Cutting a complete bipartite graph of 2 and 5 sites into fragments: lower bounds in the attractive Hubbard model

The seven sites have one orbital each, and the 10 bonds are 2–3, 1–3, 1–4, 1–5, 1–6, 1–7, 2–4, 2–5, 2–6 and 2–7. The Hamiltonian is H = −t Σ hᵢⱼ + U Σ nᵢ↑nᵢ↓, where hᵢⱼ = Σσ (c†ᵢσ cⱼσ + h.c.) hops along a bond. Here t = 1 and U = −2, so energies are in units of t.

We bound E₀, the lowest energy of this finite lattice model with four electrons, using interacting pieces of at most six sites.

Bounds are rounded outwards (lower ones down, upper ones up). Gaps and percentages come from the printed numbers.

From above, the best determinant found gives −8.822 and a Lanczos vector of spin 0 over 441 determinants gives E₀ ≤ −8.896, with a hopping energy of −6.12. For a lower bound, put xᵢ = nᵢ − 1 and qᵢ = xᵢ²/2. Since Σxᵢ = −3, the on-site terms equal −2Σqᵢ + 3, and any multiple μ(Σxᵢ + 3) can be subtracted. If H is cut into pieces, E₀ is at least the sum of their lowest eigenvalues, each taken over all electron numbers N and spins S (Anderson's bound).

Start with the squares. Each term is shared equally among those of the 10 pieces that contain it. Here μ = 0, which leaves a constant of 3. Like pieces share a row.

piece | how many | N, S | energy ≥
−0.25(h₁₃ + h₁₄ + h₂₃ + h₂₄) − 0.2(q₁ + q₂) − 0.5(q₃ + q₄) | 10 | 4, 0 | −1.481

So E₀ ≥ 3 − 10×1.481 = −11.810.

The next table tunes the shares, then adds a free-electron piece that spans the whole graph (its minimum is −Σ|one-electron levels|), and then lets overlapping pieces trade terms Sᵢ·Sⱼ, xᵢxⱼ and longer hops that cancel in the sum. Each entry has its own tuned μ.

pieces | how many | sites in each | equal | tuned | free piece | trades | gap/hopping energy | seconds
bonds | 10 | 2 | −14.807 | −14.807 | −10.058 | −10.058 | 19% | 0.1
stars (a site and its neighbours) | 7 | 3–6 | −13.494 | −11.177 | −9.643 | −9.564 | 11% | 6.4
connected triples | 25 | 3 | −14.924 | −13.654 | −9.822 | −9.773 | 14% | 0.3
squares | 10 | 4 | −11.667 | −11.667 | −9.676 | −9.664 | 13% | 0.2
connected sets of four | 30 | 4 | −12.776 | −11.667 | −9.676 | −9.655 | 12% | 0.8
fused squares (joined in pairs where they share two or more sites) | 5 | 6 | −9.464 | −9.464 | −9.300 | −9.257 | 5.9% | 3.8

For the fused squares, the three steps remove 0%, 29% and 8% of the equal shares' gap.

Here is a whole certificate on the fused squares, with the shares from the column “trades” rounded. Here μ = −0.08, which leaves a constant of 3.24. Copies are images under the symmetries of H. A piece's slack is its mean in the symmetry-averaged trial state less its bound.

piece | copies | N, S | energy ≥ | slack
0.06h₁₂ − 0.15(h₁₃ + h₁₄ + h₁₅ + h₁₆ + h₂₃ + h₂₄ + h₂₅ + h₂₆) + 0.03(h₃₄ + h₃₅ + h₃₆ + h₄₅ + h₄₆ + h₅₆) − 0.4(q₁ + q₂) − 0.5(q₃ + q₄ + q₅ + q₆) + 0.07(x₁ + x₂) + 0.04(x₃ + x₄ + x₅ + x₆) | 5 | 4, 0 | −1.988 | 0.058
−0.3h₁₂ − 0.4(h₁₃ + h₁₄ + h₁₅ + h₁₆ + h₁₇ + h₂₃ + h₂₄ + h₂₅ + h₂₆ + h₂₇) − 0.09(h₃₄ + h₃₅ + h₃₆ + h₃₇ + h₄₅ + h₄₆ + h₄₇ + h₅₆ + h₅₇ + h₆₇) − 0.27(x₁ + x₂) − 0.08(x₃ + x₄ + x₅ + x₆ + x₇) | 1 | free | −2.604 | 0.120

So E₀ ≥ 3.24 − 5×1.988 − 2.604 = −9.304. The slacks of all copies add up to 0.410, which is this certificate's gap up to rounding, and 71% of that lies in the piece on {1, 2, 3, 4, 5, 6} and its images. The best entry in the table of all the cuts gives −9.257 ≤ E₀ ≤ −8.896.